Young-diagram inequalities for the SU(4) ladder with columnar dimerization

For each n ∈ ℤ, the sites aₙ, bₙ, cₙ and dₙ have four states (colours), P swaps two sites, and

H = Σₙ [4 [P(aₙ, cₙ) + P(bₙ, dₙ)] − 2 [P(cₙ, aₙ₊₁) + P(dₙ, bₙ₊₁)] + P(aₙ, bₙ) + P(cₙ, dₙ)].

Bound the ground-state energy per cell, e, in exact rationals.

Bounds and percentage ranges are rounded outwards (lower ends down, upper ends up). The gap and percentages come from the printed bounds.

Averaged over n, let x = ⟨P(aₙ, cₙ) + P(bₙ, dₙ)⟩/2, y = ⟨P(cₙ, aₙ₊₁) + P(dₙ, bₙ₊₁)⟩/2 and z = ⟨P(aₙ, bₙ) + P(cₙ, dₙ)⟩/2, so that e = 8x − 4y + 2z. A block here is two groups of sites, with one coupling inside each and one between them. The sum P(A) of all swaps in a group equals Σ(column − row) over the boxes of its Young diagram, which has at most four rows and is written by row lengths. The swaps across are P(A; B) = P(A ∪ B) − P(A) − P(B), and α⊗β → γ gives the diagrams of A, B and A ∪ B. A block's lowest level, averaged over its images under the lattice's symmetries, is a linear inequality on the means, and a linear program combines these.

Single bonds give x ≥ −1, y ≤ 1 and z ≥ −1, so e ≥ −8 − 4 − 2 = −14. Such blocks of three, four, five or six gain nothing in x, y and z alone.

All two-group blocks of up to six among seven consecutive sites (ordered a₁, b₁, c₁, d₁, a₂, …), with 11 unknowns, stay at −14.

From above, take products of antisymmetrized blocks. A swap is −1 inside one, and between blocks its mean is the chance of equal colours. Periods of 1, 2 and 3 cells were searched.
- Single sites, repeated every two cells: give colour 1 to a₁, d₁, b₂, c₂ and colour 2 to b₁, c₁, a₂, d₂. Then x = 0, y = 1 and z = 0, so e ≤ −4.
- Pairs, repeated every cell: antisymmetrize a₁c₁ in colours {1, 2} and b₁d₁ in colours {3, 4}. Then x = −1, y = 1/2 and z = 0, so e ≤ −10.
- Up to four sites, repeated every cell: antisymmetrize a₁b₁c₁d₁ in a singlet. Then x = −1, y = 1/4 and z = −1, so e ≤ −11.

Numerically, weighted clusters of 8 sites certify e ≥ −11.962 (0.6 s for the best cluster tried), and a matrix-product state of bond dimension 32 certifies e ≤ −11.634 (7 s). The gap between the rational bounds −14 and −11 is 3.00, about 23% of the best upper bound's depth below the infinite-temperature energy of 1.5. By the numerical bounds, the rational lower bound's own error is 67 to 79% of that gap.

The matrix-product state has x = −0.9606, y = 0.5311 and z = −0.9123 (uncertified). Its excess over −14 is the sum of each inequality's slack times its multiplier:

inequality | slack | multiplier | product
x ≥ −1 | 0.0394 | 8 | 0.3152
y ≤ 1 | 0.4689 | 4 | 1.8756
z ≥ −1 | 0.0877 | 2 | 0.1754

These products, from the rounded means, add up to 2.3662.